Order of two Bloch levels at Γ in an orthorhombic lattice with space group Pbam

A particle in the infinite continuum has H = −∇² + V, with

V = −0.8 C₁ + 0.8 C₂ + C₃
C₁ = cos z
C₂ = cos x cos y cos z
C₃ = sin 2x sin y cos z

The coordinates are the phases bᵢ·r of the cell's reciprocal basis, so ∇² = ∂x² + 1.5∂y² + 2∂z², with energies in units of ħ²b₁²/2m. Reciprocal vectors G = (h, j, l) have integer entries, and |G|² = h² + 1.5j² + 2l².

At Bloch vector k = (0, 0, 0), sector A is even under (x, y, z) → (−x + π, y + π, z) and (x, y, −z), and odd under (x + π, −y + π, z). Sector B is even under (x, y, −z), and odd under (−x + π, y + π, −z) and (x + π, −y + π, z). Bound their lowest levels, E_A and E_B, and Δ = E_B − E_A.

Bounds are rounded outwards (lower ones down, upper ones up). Percentages, and bounds on Δ for this V, come from the printed numbers.

Term by term V ≥ −(0.8×1 + 0.8×1 + 1×1) = −2.6, and subdividing the cell proves V ≥ v = −1.97.

Sector A has symmetrized waves of kinetic energy 1, 2.5, 3, …, of which twelve are needed.

function | kinetic energy t | mean square
f₁ = sin x | 1 | 1/2
f₂ = cos x sin y | 2.5 | 1/4
f₃ = sin x cos z | 3 | 1/4
f₄ = cos x sin y cos z | 4.5 | 1/8
f₅ = sin 2x cos y | 5.5 | 1/4
f₆ = sin 2x cos y cos z | 7.5 | 1/8
f₇ = sin x cos 2z | 9 | 1/4
f₈ = cos 3x sin y | 10.5 | 1/4
f₉ = cos x sin y cos 2z | 10.5 | 1/8
f₁₀ = cos 3x sin y cos z | 12.5 | 1/8
f₁₁ = sin 2x cos y cos 2z | 13.5 | 1/8
f₁₂ = cos 3x sin y cos 2z | 18.5 | 1/8

C₁f₁ = f₃
C₂f₁ = (1/2) f₆
C₃f₁ = (1/2) f₄ − (1/2) f₁₀
Vf₁ = −0.8 f₃ + 0.5 f₄ + 0.4 f₆ − 0.5 f₁₀
C₁f₃ = (1/2) f₁ + (1/2) f₇
C₂f₃ = (1/4) f₅ + (1/4) f₁₁
C₃f₃ = (1/4) f₂ − (1/4) f₈ + (1/4) f₉ − (1/4) f₁₂
Vf₃ = −0.4 f₁ + 0.25 f₂ + 0.2 f₅ − 0.4 f₇ − 0.25 f₈ + 0.25 f₉ + 0.2 f₁₁ − 0.25 f₁₂

So f₁ has energy θ = 1, and squared couplings (after normalization) w₃ = 0.8²/2 = 0.32, w₄ = 0.5²/4 = 0.0625, w₆ = 0.4²/4 = 0.04 and w₁₀ = 0.5²/4 = 0.0625. Orthogonal to f₁ and f₃, H ≥ t + v ≥ 2.5 − 1.97 = 0.53. So E = 0.494 is a lower bound if the Schur complement of H − E on f₁ and f₃ is nonnegative. Each other function lowers that by at most the product of its couplings over t + v − E, which leaves 1/2 × [[a, b], [b, c]], with
a = 0.506 − 0.0625/2.036 − 0.04/5.036 − 0.0625/10.036 ≥ 0.4611
c = 1.253 − 0.03125/0.036 − 0.02/3.036 − 0.08/6.536 − 0.046875/8.036 − 0.01/11.036 − 0.015625/16.036 ≥ 0.3584
b = −0.4
As a > 0 and ac ≥ b², E_A ≥ 0.494. From above, f₁ + u f₃ has energy (1 − 0.8 u + 1.5 u²)/(1 + 0.5 u²), and u = 0.37 gives E_A ≤ 0.852.

Sector B starts at t = 1, 1.5, 2.5, …, of which 15 are needed.

function | t | mean square
g₁ = cos x | 1 | 1/2
g₂ = cos y | 1.5 | 1/2
g₃ = sin x sin y | 2.5 | 1/4
g₄ = cos x cos z | 3 | 1/4
g₅ = cos y cos z | 3.5 | 1/4
g₆ = sin x sin y cos z | 4.5 | 1/8
g₇ = cos 2x cos y | 5.5 | 1/4
g₈ = cos 2x cos y cos z | 7.5 | 1/8
g₉ = cos x cos 2z | 9 | 1/4
g₁₀ = cos y cos 2z | 9.5 | 1/4
g₁₁ = sin 3x sin y | 10.5 | 1/4
g₁₂ = sin x sin y cos 2z | 10.5 | 1/8
g₁₃ = sin 3x sin y cos z | 12.5 | 1/8
g₁₄ = cos 2x cos y cos 2z | 13.5 | 1/8
g₁₅ = sin 3x sin y cos 2z | 18.5 | 1/8

C₁g₁ = g₄
C₂g₁ = (1/2) g₅ + (1/2) g₈
C₃g₁ = (1/2) g₆ + (1/2) g₁₃
Vg₁ = −0.8 g₄ + 0.4 g₅ + 0.5 g₆ + 0.4 g₈ + 0.5 g₁₃
C₁g₄ = (1/2) g₁ + (1/2) g₉
C₂g₄ = (1/4) g₂ + (1/4) g₇ + (1/4) g₁₀ + (1/4) g₁₄
C₃g₄ = (1/4) g₃ + (1/4) g₁₁ + (1/4) g₁₂ + (1/4) g₁₅
Vg₄ = −0.4 g₁ + 0.2 g₂ + 0.25 g₃ + 0.2 g₇ − 0.4 g₉ + 0.2 g₁₀ + 0.25 g₁₁ + 0.25 g₁₂ + 0.2 g₁₄ + 0.25 g₁₅

Here θ = 1, and w₄ = 0.8²/2 = 0.32, w₅ = 0.4²/2 = 0.08, w₆ = 0.5²/4 = 0.0625, w₈ = 0.4²/4 = 0.04 and w₁₃ = 0.5²/4 = 0.0625. Keeping g₁ and g₄, with E = −0.5 below 1.5 − 1.97:
a = 1.5 − 0.08/2.03 − 0.0625/3.03 − 0.04/6.03 − 0.0625/11.03 ≥ 1.427
c = 1.75 − 0.04/0.03 − 0.03125/1.03 − 0.02/4.03 − 0.08/7.53 − 0.02/8.03 − 0.046875/9.03 − 0.01/12.03 − 0.015625/17.03 ≥ 0.361
b = −0.4
As a > 0 and ac ≥ b², E_B ≥ −0.5. From above, g₁ + u g₄ has energy (1 − 0.8 u + 1.5 u²)/(1 + 0.5 u²), and u = 0.37 gives E_B ≤ 0.86.

So far −1.352 ≤ Δ ≤ 0.366, which leaves the order open. Now let P project on a sector's n functions of least kinetic energy, listed above or not. Ritz's upper bound ignores the rest. Schur's lower bound keeps the couplings to them, but lowers V to −1.97 among them. Aronszajn's lowers W = V + 1.97 ≥ 0 to WP(PWP)⁻¹PW, and also bounds the second level, which Temple's inequality needs.

sector | n | Ritz (upper) | Schur | Aronszajn | Temple | (upper − best lower)/splitting | time
A | 1 | 1.00 | 0.42 | 0.50 | no bound | 864% | 8 ms
A | 3 | 0.849 | 0.786 | 0.792 | 0.690 | 98% | 7 ms
A | 7 | 0.829 | 0.809 | 0.810 | 0.740 | 33% | 21 ms
A | 16 | 0.8190 | 0.8122 | 0.8124 | 0.7731 | 11% | 5 ms
A | 37 | 0.8133152 | 0.8133052 | 0.8133053 | 0.8131556 | 0.017% | 8 ms
A | 83 | 0.81330613 | 0.81330588 | 0.81330588 | 0.81330006 | 0.00043% | 18 ms
B | 1 | 1.00 | −0.48 | −0.48 | no bound | 2557% | 4 ms
B | 3 | 1.00 | 0.28 | 0.44 | −4.35 | 967% | 4 ms
B | 7 | 0.773 | 0.751 | 0.752 | 0.509 | 36% | 5 ms
B | 16 | 0.7613 | 0.7543 | 0.7545 | 0.6417 | 12% | 5 ms
B | 36 | 0.755436 | 0.755413 | 0.755414 | 0.754626 | 0.038% | 6 ms
B | 83 | 0.75541567 | 0.75541543 | 0.75541543 | 0.75540077 | 0.00041% | 17 ms

Hence −0.05789070 ≤ Δ ≤ −0.05789021, and B is lower. Among all the levels at this k (uncertified), E_A is band 3 and E_B is band 2.

First-order perturbation theory gives Δ = 0, missing the splitting. Second order gives 1 − 0.32/2 − 0.0625/3.5 − 0.04/6.5 − 0.0625/11.5 ≈ 0.81055 for A, which is provably too low, by about 4.8% of |Δ|. For B it gives 1 − 0.32/2 − 0.08/2.5 − 0.0625/3.5 − 0.04/6.5 − 0.0625/11.5 ≈ 0.77855, which is provably too high, by about 40% of |Δ|.

By Hellmann–Feynman, ⟨C⟩ is a level's slope in that term's amplitude. Every term has mean 0 in f₁ and g₁. The means in the converged states are uncertified, and the last column is proved.

term | mean in state A | in state B | Δ without the term
C₁ | 0.37 | 0.42 | [−0.0313, −0.0312]
C₂ | −0.02 | −0.16 | [−0.000001, 0.000001]
C₃ | −0.06 | −0.06 | [−0.0597, −0.0596]